Weighted Anderson clusters for a spin-½ Heisenberg strip with three sites, one triangle and one square per cell

Each cell n ∈ ℤ has spins aₙ, bₙ and cₙ of length ½ (ħ = 1), and

H = Σₙ [aₙ·bₙ + bₙ·cₙ + aₙ·cₙ + bₙ·bₙ₊₁ + cₙ·aₙ₊₁].

Bound the ground-state energy per cell, e, by sharing each coupling among its copies in a finite cluster, equally and then optimally.

Gaps come from the printed, rounded bounds.

If the translates of K add up to H, then e is at least K's lowest level. All bounds are verified and rounded outwards. On the consecutive sites a₁, b₁, c₁, a₂, b₂ (written a₁…b₂), equal shares give

K = (1/2) (a₁·b₁ + a₂·b₂) + b₁·c₁ + a₁·c₁ + b₁·b₂ + c₁·a₂.

The sectors of K begin at −1.9191 for total spin ½ (5 multiplets), −0.904 for 3/2 (4) and 1.25 for 5/2 (1). The lowest is a root of 256λ⁴ + 768λ³ + 480λ² − 112λ − 27. So e ≥ −1.920.

The lowest multiplet has ⟨a₁·b₁⟩ = 0.08 and ⟨a₂·b₂⟩ = −0.31. To first order, moving part of a positive coupling to a copy with a higher mean raises the level. Optimizing and rounding gives

K = (5/6) a₁·b₁ + (1/6) a₂·b₂ + b₁·c₁ + a₁·c₁ + b₁·b₂ + c₁·a₂.

The sectors of K begin at −1.8493 for total spin ½, −0.889 for 3/2 and 1.25 for 5/2. So e ≥ −1.850.

Matrix-product states of bond dimension χ give e ≤ −1.312 (χ = 2), −1.465 (χ = 4), −1.492 (χ = 8), −1.504 (χ = 16) and −1.506 (χ = 32 to 48). For 13 of the 27 clusters tried, picked by their results, the table has the lower bound with equal shares, that level's total spin, and the bound with optimized shares. A gap is the distance to −1.506 as a fraction of |e| ≈ 1.506.

cluster | spins | states | equal shares | total spin | gap | optimized | gap | time
a₁…b₂ | 5 | 32 | −1.920 | ½ | 27% | −1.850 | 23% | 0.02 s
a₁…c₂ | 6 | 64 | −1.869 | 0 | 24% | −1.850 | 23% | 0.02 s
b₁…b₃ | 7 | 128 | −1.766 | ½ | 17% | −1.630 | 8.2% | 0.05 s
a₁…b₃ | 8 | 256 | −1.684 | 0 | 12% | −1.589 | 5.5% | 0.1 s
a₁…c₃ | 9 | 512 | −1.650 | ½ | 9.6% | −1.578 | 4.8% | 0.1 s
a₁…a₄ | 10 | 1024 | −1.649 | 0 | 9.5% | −1.573 | 4.4% | 0.2 s
a₁…b₄ | 11 | 2048 | −1.640 | ½ | 8.9% | −1.562 | 3.7% | 0.4 s
b₁…c₄ | 11 | 2048 | −1.640 | ½ | 8.9% | −1.562 | 3.7% | 0.4 s
c₁…a₅ | 11 | 2048 | −1.589 | ½ | 5.5% | −1.571 | 4.3% | 0.2 s
a₁…c₄ | 12 | 4096 | −1.625 | 0 | 7.9% | −1.562 | 3.7% | 2 s
a₁…a₅ | 13 | 8192 | −1.601 | ½ | 6.3% | −1.556 | 3.3% | 1 s
a₁…b₅ | 14 | 16384 | −1.605 | 0 | 6.6% | −1.535 | 1.9% | 5 s
b₁…c₅ | 14 | 16384 | −1.605 | 0 | 6.6% | −1.535 | 1.9% | 4 s

So −1.535 ≤ e ≤ −1.506. The lower bound comes from the row a₁…b₅, by a separate certificate that is not printed. Optimized, a₁…c₃ already beats the −1.589 of eleven spins with equal shares.

On b₁…c₅, the rounded shares below, listed from left to right, prove e ≥ −1.536. This cluster's −1.535 in the table above uses the shares before rounding. At the optimum, some state of the lowest level gives all copies of a term one mean. The means are uncertified.

term | copies' means at equal shares | new shares | common mean at the optimum | trial state
aₙ·bₙ | −0.35, −0.10, −0.25, −0.03 | 0.2, 0.43, 0.31, 0.06 | −0.218 | −0.222
bₙ·cₙ | −0.41, −0.07, −0.31, −0.05, −0.49 | −0.01, 0.26, 0.43, 0.29, 0.03 | −0.222 | −0.222
aₙ·cₙ | −0.12, −0.13, −0.22, −0.16 | 0.22, 0.41, 0.3, 0.07 | −0.096 | −0.087
bₙ·bₙ₊₁ | −0.49, −0.29, −0.40, −0.43 | 0.15, 0.33, 0.36, 0.16 | −0.382 | −0.359
cₙ·aₙ₊₁ | −0.55, −0.67, −0.53, −0.65 | 0.02, 0.38, 0.43, 0.17 | −0.616 | −0.617

Periodic rings have the uncertified energies per cell −1.3547 for 3 cells (above [−1.535, −1.506]), −1.5587 for 4 (below) and −1.4509 for 5 (above).

With coupling J on cₙ·aₙ₊₁, the cluster a₁…b₂ has these rounded best shares. The upper bounds use χ ≤ 16.

J | equal-share bound | shares of aₙ·bₙ | e ≥ | e ≤
0.25 | −1.642 | 1, 0 | −1.522 | −1.203
0.5 | −1.709 | 1, 0 | −1.596 | −1.241
1.5 | −2.199 | 0.75, 0.25 | −2.165 | −1.826
2 | −2.515 | 2/3, 1/3 | −2.5 | −2.162